Kerr modes with hopping on a tetrahedron

The a are boson annihilation operators, with no limit on the numbers n = a†a. Enclose the lowest eigenvalue E₀ of
  (a) H = 4a₁†a₁ + 4a₂†a₂ + 4a₃†a₃ + 4a₄†a₄ + a₁†²a₁² + a₂†²a₂² + a₃†²a₃² + a₄†²a₄² − (3a₂†a₁ + 3a₃†a₁ + 2a₄†a₁ + 3a₁² + 2a₃†a₂ + 3a₄†a₂ + 3a₂² + 3a₄†a₃ + 3a₃² + 3a₄² + h.c.)
  (b) H = −8a₁†a₁ − 8a₂†a₂ − 8a₃†a₃ − 8a₄†a₄ + a₁†²a₁² + 2a₂†²a₂² + a₃†²a₃² + a₄†²a₄² − (3a₂†a₁ + 6a₃†a₁ + 6a₄†a₁ + 3a₁² + 3a₃†a₂ + 3a₄†a₂ + 4a₂² + 6a₄†a₃ + 3a₃² + 3a₄² + h.c.)
  (c) H = a₁†²a₁² + a₂†²a₂² + a₃†²a₃² + a₄†²a₄² − (6a₂†a₁ + a₃†a₁ + 6a₄†a₁ + 8a₁² + 6a₃†a₂ + a₄†a₂ + 8a₂² + 6a₄†a₃ + 8a₃² + 8a₄² + h.c.)

Bounds are rounded outwards (lower ones down, upper ones up). Percentages come from the rounded numbers as printed.

(a) With |A|² = A†A, put each term that changes the n's into a square:
  3|a₁ − a₂|² = 3a₁†a₁ + 3a₂†a₂ − (3a₂†a₁ + h.c.)
  3|a₁ − a₃|² = 3a₁†a₁ + 3a₃†a₃ − (3a₃†a₁ + h.c.)
  2|a₁ − a₄|² = 2a₁†a₁ + 2a₄†a₄ − (2a₄†a₁ + h.c.)
  2|a₂ − a₃|² = 2a₂†a₂ + 2a₃†a₃ − (2a₃†a₂ + h.c.)
  3|a₂ − a₄|² = 3a₂†a₂ + 3a₄†a₄ − (3a₄†a₂ + h.c.)
  3|a₃ − a₄|² = 3a₃†a₃ + 3a₄†a₄ − (3a₄†a₃ + h.c.)
  (3/5)|−5 + a₁²|² = 15 + (3/5)a₁†²a₁² − (3a₁² + h.c.)
  (3/5)|−5 + a₂²|² = 15 + (3/5)a₂†²a₂² − (3a₂² + h.c.)
  (3/5)|−5 + a₃²|² = 15 + (3/5)a₃†²a₃² − (3a₃² + h.c.)
  (3/5)|−5 + a₄²|² = 15 + (3/5)a₄†²a₄² − (3a₄² + h.c.)
Since a†²a² = n(n − 1), what is left is −60 and a function of each whole number n:
  (2/5)n₁(n₁ − 1) − 4n₁ ≥ −12, at n₁ = 5
  (2/5)n₂(n₂ − 1) − 4n₂ ≥ −12, at n₂ = 5
  (2/5)n₃(n₃ − 1) − 4n₃ ≥ −12, at n₃ = 5
  (2/5)n₄(n₄ − 1) − 4n₄ ≥ −12, at n₄ = 5
The squares are nonnegative, so adding all this gives E₀ ≥ −108.

For an upper bound, take coherent states with α = (2.2, 2.2, 2.2, 2.2), which replace each a and a† by its α. Then ⟨H⟩ = 4·4.84 + 4·4.84 + 4·4.84 + 4·4.84 + 23.4256 + 23.4256 + 23.4256 + 23.4256 − 6·4.84 − 6·4.84 − 4·4.84 − 6·4.84 − 4·4.84 − 6·4.84 − 6·4.84 − 6·4.84 − 6·4.84 − 6·4.84 = −99.8976.

Hence −108 ≤ E₀ ≤ −99.8976, a gap of 8.1% of the trial energy's depth below the vacuum (at 0).

(b) Take
  (1/2)|2a₁ − 3a₂|² = 2a₁†a₁ + (9/2)a₂†a₂ − (3a₂†a₁ + h.c.)
  6|a₁ − a₃|² = 6a₁†a₁ + 6a₃†a₃ − (6a₃†a₁ + h.c.)
  6|a₁ − a₄|² = 6a₁†a₁ + 6a₄†a₄ − (6a₄†a₁ + h.c.)
  (1/2)|3a₂ − 2a₃|² = (9/2)a₂†a₂ + 2a₃†a₃ − (3a₃†a₂ + h.c.)
  (1/2)|3a₂ − 2a₄|² = (9/2)a₂†a₂ + 2a₄†a₄ − (3a₄†a₂ + h.c.)
  6|a₃ − a₄|² = 6a₃†a₃ + 6a₄†a₄ − (6a₄†a₃ + h.c.)
  (1/4)|−12 + a₁²|² = 36 + (1/4)a₁†²a₁² − (3a₁² + h.c.)
  (4/7)|−7 + a₂²|² = 28 + (4/7)a₂†²a₂² − (4a₂² + h.c.)
  (1/4)|−12 + a₃²|² = 36 + (1/4)a₃†²a₃² − (3a₃² + h.c.)
  (1/4)|−12 + a₄²|² = 36 + (1/4)a₄†²a₄² − (3a₄² + h.c.)
What is left is −136 and
  (3/4)n₁(n₁ − 1) − 22n₁ ≥ −345/2, at n₁ = 15
  (10/7)n₂(n₂ − 1) − (43/2)n₂ ≥ −92, at n₂ = 8
  (3/4)n₃(n₃ − 1) − 22n₃ ≥ −345/2, at n₃ = 15
  (3/4)n₄(n₄ − 1) − 22n₄ ≥ −345/2, at n₄ = 15
So E₀ ≥ −1491/2 = −745.5.

For an upper bound, take coherent states with α = (3.8, 2.6, 3.8, 3.8). Then ⟨H⟩ = −8·14.44 − 8·6.76 − 8·14.44 − 8·14.44 + 208.5136 + 2·45.6976 + 208.5136 + 208.5136 − 6·9.88 − 12·14.44 − 12·14.44 − 6·14.44 − 6·9.88 − 6·9.88 − 8·6.76 − 12·14.44 − 6·14.44 − 6·14.44 = −695.384.

Hence −745.5 ≤ E₀ ≤ −695.384, a gap of 7.2% of the trial energy's depth below the vacuum (at 0).

(c) Take
  6|a₁ − a₂|² = 6a₁†a₁ + 6a₂†a₂ − (6a₂†a₁ + h.c.)
  |a₁ − a₃|² = a₁†a₁ + a₃†a₃ − (a₃†a₁ + h.c.)
  6|a₁ − a₄|² = 6a₁†a₁ + 6a₄†a₄ − (6a₄†a₁ + h.c.)
  6|a₂ − a₃|² = 6a₂†a₂ + 6a₃†a₃ − (6a₃†a₂ + h.c.)
  |a₂ − a₄|² = a₂†a₂ + a₄†a₄ − (a₄†a₂ + h.c.)
  6|a₃ − a₄|² = 6a₃†a₃ + 6a₄†a₄ − (6a₄†a₃ + h.c.)
  (2/3)|−12 + a₁²|² = 96 + (2/3)a₁†²a₁² − (8a₁² + h.c.)
  (2/3)|−12 + a₂²|² = 96 + (2/3)a₂†²a₂² − (8a₂² + h.c.)
  (2/3)|−12 + a₃²|² = 96 + (2/3)a₃†²a₃² − (8a₃² + h.c.)
  (2/3)|−12 + a₄²|² = 96 + (2/3)a₄†²a₄² − (8a₄² + h.c.)
What is left is −384 and
  (1/3)n₁(n₁ − 1) − 13n₁ ≥ −400/3, at n₁ = 20
  (1/3)n₂(n₂ − 1) − 13n₂ ≥ −400/3, at n₂ = 20
  (1/3)n₃(n₃ − 1) − 13n₃ ≥ −400/3, at n₃ = 20
  (1/3)n₄(n₄ − 1) − 13n₄ ≥ −400/3, at n₄ = 20
So E₀ ≥ −2752/3 ≥ −917.3334.

For an upper bound, take coherent states with α = (4, 4, 4, 4). Then ⟨H⟩ = 256 + 256 + 256 + 256 − 12·16 − 2·16 − 12·16 − 16·16 − 12·16 − 2·16 − 16·16 − 12·16 − 16·16 − 16·16 = −832.

Hence −917.3334 ≤ E₀ ≤ −832, a gap of 10% of the trial energy's depth below the vacuum (at 0).